Choosing N-representability conditions beyond P, Q and G: 4 electrons in 5 orbitals of cyclopropenone with its O–C2 bond stretched to 1.35 Å

Cyclopropenone (C₃H₂O, SMILES O=C1C=C1, with its heavy atoms numbered from the left), with its O–C2 bond stretched from 1.19 to 1.35 Å. Bond lengths in Å: C2–C3, C2–C4 1.43. We keep 4 electrons in 5 localized RHF/6-31G orbitals, and freeze the other 24. Filled in the mean field: 1 = σ(O–C2), 2 = π(C2–C3–C4). Empty: 3 = π*(C3–C4), 4 = π*(O–C2), 5 = σ*(O–C2).

H = Σ h_pq E_pq + ½ Σ (pq|rs)(E_pq E_rs − δ_qr E_ps), where E_pq = a_p†a_q + b_p†b_q, and a and b annihilate up and down electrons. Our bounds are for this finite model, defined by these rounded integrals, with h_pq = h_qp, (pq|rs) = (qp|rs) = (rs|pq) and all others zero. All energies are in millihartree.
h11 = −2360, h22 = −1515, h33 = −1089, h44 = −1431, h55 = −1200, h15 = 46, h24 = 159
(11|11) = 790, (11|22) = 287, (11|33) = 242, (11|44) = 507, (11|55) = 723, (22|22) = 428, (22|33) = 442, (22|44) = 360, (22|55) = 287, (33|33) = 498, (33|44) = 322, (33|55) = 244, (44|44) = 504, (44|55) = 505, (55|55) = 711
(12|12) = 6, (14|14) = 29, (15|15) = 187, (23|23) = 121, (24|24) = 64, (25|25) = 5, (34|34) = 31, (45|45) = 37
(11|15) = 50, (11|24) = −96, (22|15) = −51, (22|24) = 22, (33|15) = −38, (33|24) = 61, (44|15) = −43, (44|24) = −80, (55|15) = 68, (55|24) = −91
(12|14) = −11, (12|25) = −5, (12|45) = 13, (14|25) = 10, (14|45) = −19, (15|24) = 25, (23|34) = 59, (25|45) = −12

How cheaply can we bound the energy E of the lowest singlet to within 0.04? The variational 2-RDM (two-electron reduced density matrix) lower bound, or bootstrap, is a semidefinite program. Its unknowns are the one- and two-body moments (expectation values), and it minimizes ⟨H⟩ under conditions that the true state meets. The moments that it finds, the minimizer, need not be those of any state. They can be taken real, and averaged over spin rotations and the changes of orbitals' signs that leave H unchanged. We start with the sum rules ⟨N⟩ = 4, ⟨E_pq N⟩ = 4⟨E_pq⟩ and ⟨S²⟩ = 0, and with ⟨O†O⟩ ≥ 0 for every O that removes two electrons (the P condition), adds two (Q) or moves one (G). At each step we try further conditions, going on to larger ones, up to a limit, if none gains much. We shortlist them by their results, and from that list keep the cheapest that meets the target, or else the cheapest that gains at least two thirds as much as the best.

For orbital 1, say, α1 = a1†a1, β1 = b1†b1, α1′ = 1 − α1, n1 = E11, m1 = 2 − n1, S1 is its spin, and z1, s1 and d1 project on zero, single and double occupation. A configuration lists the number of electrons in each orbital. The upper bound comes from a trial state, here the lowest singlet eigenvector, at −5434.953. Its main configurations, with their weights rounded down, are 22000 96.6%, 20200 2.3%, 02002 0.65%, 20020 0.26%, 11011 0.05%, 02020 0.02%. Numbers are computed in floating point unless they are called proved. Proved bounds are rounded outwards. Unproved energies and gains can be off by 1 in their last digit, as we round them so that they add up. Working uses the printed numbers, an expectation value given without working uses the unrounded moments, and a 0 may be a small number rounded.

Step 1. P, Q and G give −5435.857, which leaves a gap of 0.904. We show a few of the moments, rounded, in units of 10⁻⁴. We mostly pick ones that differ a lot from the trial state's, or that a test below depends on.
moment | meaning | trial state | minimizer
d4 | π*(O–C2) doubly occupied | 28 | 37
m1m2 | holes in σ(O–C2) times holes in π(C2–C3–C4) | 13 | 52
m1n4 | holes in σ(O–C2) times electrons in π*(O–C2) | 16 | 49
m2n4 | holes in π(C2–C3–C4) times electrons in π*(O–C2) | 112 | 152
n4n5 | electrons in π*(O–C2) times electrons in σ*(O–C2) | 7 | 33
E42² | a pair from π(C2–C3–C4) to π*(O–C2) | −1011 | −1131
E41E52 | electrons from σ(O–C2) to π*(O–C2) and from π(C2–C3–C4) to σ*(O–C2) | −52 | −225
Against the trial state, the minimizer changes the terms of H that move no electrons by +1.10. Among the others, it saves most on moving a pair from π(C2–C3–C4) to π*(O–C2) (−0.77), then two electrons from σ(O–C2) and π(C2–C3–C4) to π*(O–C2) and σ*(O–C2) (−0.43), then a pair from σ(O–C2) to π*(O–C2) (−0.36).

Erdahl's T1 condition is ⟨O†O + OO†⟩ ≥ 0 for any sum O of products of three annihilators. The three-body terms cancel. T2 is like T1, but for products of a creator followed by two annihilators. The negative eigenvalues of the whole T1 matrix, over spin orbitals, add up to −72 in those units, with most weight on products of the orbitals 224 (25%), 145 (16%), 124 (12%) and 223 (12%). Those of T2 add up to −645, led by 4†35 (11%), 3†14 (8%), 5†24 (8%) and 3†24 (6%).

To find the numbered tests, we scan thousands of simple inequalities at the minimizer, and pick a few that it breaks, favouring short ones with a large estimated gain.

(1) The spin of π*(O–C2) can't pair fully with π(C2–C3–C4) and σ*(O–C2) at once. They have spin j ≤ 1, and its product with a spin ½ is at least −(j + 1)/2. So S4·(S2 + S5) ≥ −s4.
⟨s4 + S2·S4 + S4·S5⟩ = 3 + (−3) + (−2) = −2, which is impossible. The trial state gives 0.4. Mixing in 2/2.4 ≈ 83% of the trial state would repair it, so alone it can close at most that much of the gap.

(2) X = α2′ + β2′ − α3 − β4 takes integer values, so X(X − 1) ≥ 0.
⟨½X(X − 1)⟩ = ⟨α3 + β4 + α2′β2′ − α2′α3 − β2′α3 − α2′β4 − β2′β4 + α3β4⟩ = 233 + 39 + 263 − 233 − 233 − 37 − 39 + 3 = −4, which is impossible. The trial state gives 2.2.

Braces limit O to some orbitals. Three sets in braces give the orbitals for each of O's three factors. Doublet or quartet limits O to that spin.
A condition's cost is its number of Lagrange multipliers: one for an equation or inequality, and r(r + 1)/2 for each spin block with r rows, which makes 1000 for P, Q and G. Its least eigenvalue is that of its matrix at the current minimizer, in the moments' units, with a row for each distinct product of operators. Its gain is the rise in the bound when we add it and solve again.
To search for good orbitals for a type of condition, we estimate the gains of many choices, solve with up to three of the most promising, and list the best. Other candidates may just take the orbitals of a numbered test. In all we solve with 12 conditions, and list 6.
condition | cost | least eigenvalue | gain
(1) alone | 1 | – | 0.054
T1 on {1,2} | 3 | 9676 | 0.000
(2) for every choice of orbitals | 30 | – | 0.077
T2 on {2,4}†{4}{1,5} | 46 | −11 | 0.386
T1 on {1,4}{1,4}{2,4,5} | 58 | −5.1 | 0.320
quartet T2 on {1,4}†{1,4,5}{2,4,5} | 78 | −5.6 | 0.491
We keep T2 on {2,4}†{4}{1,5}, and the gap falls to 0.518.

Step 2. The unit is now 10⁻⁵.
moment | meaning | trial state | minimizer
z1 | σ(O–C2) empty | 696 | 728
m1m2 | holes in σ(O–C2) times holes in π(C2–C3–C4) | 133 | 602
m1n4 | holes in σ(O–C2) times electrons in π*(O–C2) | 157 | 534
m1n5 | holes in σ(O–C2) times electrons in σ*(O–C2) | 2752 | 2839
E41E52 | electrons from σ(O–C2) to π*(O–C2) and from π(C2–C3–C4) to σ*(O–C2) | −516 | −1965

The negative eigenvalues of T1 add up to −752, led by 224 (29%), 145 (14%), 223 (12%) and 115 (10%). Those of T2 add up to −6006, led by 4†35 (12%), 5†24 (9%), 3†24 (8%) and 3†14 (7%).

(3) X = β2′ + β5 − α1′ takes integer values, so X(X − 1) ≥ 0.
⟨½X(X − 1)⟩ = ⟨α1′ − α1′β2′ − α1′β5 + β2′β5⟩ = 772 − 176 − 704 + 68 = −40, which is impossible. The trial state gives 28.9.

(4) W = S1·S2 − S1·S4 vanishes unless σ(O–C2) has an unpaired electron. If only orbital 2 has one too, W ≥ −¾, and if only 4 has, W ≥ −¼. If both have, W is 0 in the quartet and ±½√3 in the doublets. So, rounding down, W ≥ −⅞ s1.
⟨⅞ s1 + S1·S2 − S1·S4⟩ = ⅞(88) + (−77) − 28 = −28, which is impossible. The trial state gives 3.8.

We can ask that a few orbitals have a positive reduced density matrix, with only the electron numbers and spins that the other orbitals can complete. Its higher moments are new unknowns, shared with any other condition on those orbitals. A density matrix has a row for each allowed state. Higher moments are chosen to make the least eigenvalue as large as possible, even where kept conditions share them.
We solve with 9 conditions, and list 8.
condition | cost | least eigenvalue | gain
(4) alone | 1 | – | 0.032
T2 on {2,4}†{1}{5} | 13 | −63 | 0.148
doublet T1 on {5}{1,4}{1,2,4,5} | 55 | −62 | 0.250
(3) for every choice of orbitals | 60 | – | 0.058
T1 on {5}{1,4}{1,2,4,5} | 61 | −62 | 0.250
quartet T2 on {1,2,4,5}†{1,5}{2,5} | 78 | −65 | 0.209
density matrix of {1,2,4} | 91 | −8.7 | 0.190
density matrix of {1,2,5} | 91 | −5.4 | 0.151
We keep doublet T1 on {5}{1,4}{1,2,4,5}, and the gap falls to 0.268.

Step 3.
moment | meaning | trial state | minimizer
z2 | π(C2–C3–C4) empty | 2598 | 2580
m1m2 | holes in σ(O–C2) times holes in π(C2–C3–C4) | 133 | 432
m2n4 | holes in π(C2–C3–C4) times electrons in π*(O–C2) | 1122 | 1295
n3n4 | electrons in π*(C3–C4) times electrons in π*(O–C2) | 3 | 240
E41E52 | electrons from σ(O–C2) to π*(O–C2) and from π(C2–C3–C4) to σ*(O–C2) | −516 | −1250

The negative eigenvalues of T1 add up to −411, led by 224 (44%), 223 (16%), 124 (8%) and 115 (7%). Those of T2 add up to −4247, led by 3†24 (14%), 4†35 (11%), 5†24 (9%) and 3†14 (6%).

(5) This tests the amplitude for moving a pair from π(C2–C3–C4) to π*(C3–C4) with the T1 operators u = a2b2a4 and v = a3b3a4, writing (u,v) for ⟨u†v + vu†⟩.
(u,u) = ⟨α2β2α4 + α2′β2′α4′⟩ = ⟨α4 + α2′β2′ − α2′α4 − β2′α4⟩ = 331 + 2580 − 331 − 317 = 2263
(v,v) = ⟨α3β3α4 + α3′β3′α4′⟩ = ⟨1 − α3 − β3 − α4 + α3β3 + α3α4 + β3α4⟩ = 100000 − 2347 − 2347 − 331 + 2346 + 57 + 63 = 97441
(u,v) = ⟨a3†b3†b2a2⟩ = −15107
For O = 13u + 2v, (O,O) = 169(2263) + 4(97441) + 52(−15107) = −13353, which is impossible. The trial state gives 3805.

(6) X = α2′ + β2′ − α3 − α4 takes integer values, so X(X − 1) ≥ 0.
⟨½X(X − 1)⟩ = ⟨α3 + α4 + α2′β2′ − α2′α3 − β2′α3 − α2′α4 − β2′α4 + α3α4⟩ = 2347 + 331 + 2580 − 2344 − 2344 − 331 − 317 + 57 = −21, which is impossible. The trial state gives 22.

We solve with 14 conditions, and list 7.
condition | cost | least eigenvalue | gain
doublet T1 on {4}{2,3}{2,3} | 10 | −77 | 0.070
T1 on {2,3,4} | 37 | −79 | 0.070
(5) for every choice of orbitals | 60 | – | 0.069
T1 on {5}{1,4}{1,2,4,5} | 61 | 0 | 0.000
quartet T2 on {2,4}†{1,4,5}{2,4,5} | 78 | −33 | 0.092
density matrix of {2,3,4} | 91 | −9.7 | 0.144
T2 on {2,4,5}†{1}{4,5} | 99 | −39 | 0.087
The last addition has cut the gain of T1 on {5}{1,4}{1,2,4,5} from 0.250 to 0.000. We keep the density matrix of {2,3,4}, and the gap falls to 0.124.

Step 4. The unit is now 10⁻⁶.
moment | meaning | trial state | minimizer
d3 | π*(C3–C4) doubly occupied | 23358 | 23431
m1n4 | holes in σ(O–C2) times electrons in π*(O–C2) | 1569 | 2383
n4n5 | electrons in π*(O–C2) times electrons in σ*(O–C2) | 675 | 1461
S1·S3 | spin correlation of σ(O–C2) and π*(C3–C4) | 0 | −42
E41E52 | electrons from σ(O–C2) to π*(O–C2) and from π(C2–C3–C4) to σ*(O–C2) | −5162 | −8658
Against the trial state, the minimizer changes the terms of H that move no electrons by +0.237. Among the others, it saves most on moving two electrons from σ(O–C2) and π(C2–C3–C4) to π*(O–C2) and σ*(O–C2) (−0.171), then a pair from σ(O–C2) to σ*(O–C2) (−0.113).

The negative eigenvalues of T1 add up to −2505, led by 124 (20%), 125 (18%), 224 (11%) and 145 (11%). Those of T2 add up to −14480, led by 2†15 (9%), 4†35 (8%), 1†12 (8%) and 5†24 (7%).

(7) The spin of σ(O–C2) can couple to π*(C3–C4) only while that holds one electron, and S1·S3 is −¾ in a singlet and ¼ in a triplet. So S1·S3 ≥ −¾ s3.
⟨¾ s3 + S1·S3⟩ = ¾(17) + (−42) = −29.25, which is impossible. The trial state gives 0.

We solve with 12 conditions, and list 7.
condition | cost | least eigenvalue | gain
(7) alone | 1 | – | 0.003
T1 on {1,2} | 3 | 966773 | 0.000
density matrix of {1,3} | 15 | −4.9 | 0.003
doublet T1 on {1}{1,2}{4,5} | 21 | −204 | 0.025
T2 on {1,5}†{1}{2,4} | 46 | −285 | 0.024
quartet T2 on {2,4}†{1,4,5}{2,4,5} | 78 | −153 | 0.057
quartet T2 on {1,2,4,5}†{1,5}{2,5} | 78 | −214 | 0.023
We keep quartet T2 on {2,4}†{1,4,5}{2,4,5}, and the gap falls to 0.067.

Step 5.
moment | meaning | trial state | minimizer
d5 | σ*(O–C2) doubly occupied | 6732 | 6765
n3n5 | electrons in π*(C3–C4) times electrons in σ*(O–C2) | 632 | 60
n4n5 | electrons in π*(O–C2) times electrons in σ*(O–C2) | 675 | 1232
S2·S5 | spin correlation of π(C2–C3–C4) and σ*(O–C2) | 140 | 164
E51² | a pair from σ(O–C2) to σ*(O–C2) | −163449 | −163773

The negative eigenvalues of T1 add up to −1645, led by 224 (23%), 223 (18%), 145 (17%) and 124 (10%). Those of T2 add up to −9521, led by 2†15 (15%), 4†35 (9%), 5†25 (9%) and 3†14 (8%).

(8) The spin of π(C2–C3–C4) can couple to σ*(O–C2) only while that holds one electron. So S2·S5 ≤ ¼ s5.
⟨¼ s5 − S2·S5⟩ = ¼(563) − 164 = −23.25, which is impossible. The trial state gives 9.3. So alone it can close at most 23.25/32.55 ≈ 71% of the gap.

T2′ extends T2 by letting each of its two squares add its own single annihilators, on any of the same orbitals, to O.
We solve with 23 conditions, and list 12. From a long list like this one we also drop some at random, but never the best of all.
condition | cost | least eigenvalue | gain
(8) alone | 1 | – | 0.003
density matrix of {2,5} | 15 | −11 | 0.003
doublet T1 on {1}{1,2}{4,5} | 21 | −9.0 | 0.001
T1 on {1,2,5} | 37 | −6.6 | 0.001
T2′ on {2,5} | 81 | −28 | 0.001
T2 on {2,4,5}†{5}{1,2} | 99 | −148 | 0.007
T1 on {1,5}{4,5}{1,2,5} | 101 | −45 | 0.005
T2 on {1,2,5}†{1}{2,4,5} | 216 | −259 | 0.018
T1 on {1,2,4,5} | 220 | −105 | 0.013
density matrices of {1,2,4}, {1,2,5} and {1,4,5} | 273 | −31 | 0.033
quartet T2 on {1,2,4,5} | 300 | −398 | 0.037
T2 on {1,2,4,5}†{1,2}{4,5} | 664 | −268 | 0.024
We keep the density matrices of {1,2,4}, {1,2,5} and {1,4,5}, and the gap falls to 0.034.

These five additions cost 543, and meet the target. Leaving out each addition in turn would lose 0.000, 0.001, 0.018, 0.030 and 0.033. So doublet T1 on {5}{1,4}{1,2,4,5}, the costliest that the target can spare, could now be dropped, which would save 55 and leave a gap of 0.035. For comparison, P, Q and G would leave 0.099 with all of T1 at a cost of 875, or 0.002 with all of T2′ at a cost of 10455.

For the conditions that we kept, the Lagrange multipliers write H as a constant plus terms with nonnegative expectation values (a sum-of-squares certificate, too long to print). Rounding them and the trial state, checking in exact arithmetic and rounding the result outwards proves −5434.988 ≤ E ≤ −5434.953.
Evaluating the certificate in the trial state shows where the remaining gap is, rounded so as to add up: 0.009 in P, 0.015 in G, 0.001 in doublet T1 on {5}{1,4}{1,2,4,5}, 0.002 in the density matrix of {2,3,4}, 0.001 in quartet T2 on {2,4}†{1,4,5}{2,4,5} and 0.006 in the density matrices of {1,2,4}, {1,2,5} and {1,4,5}. The other conditions have under 0.001 each.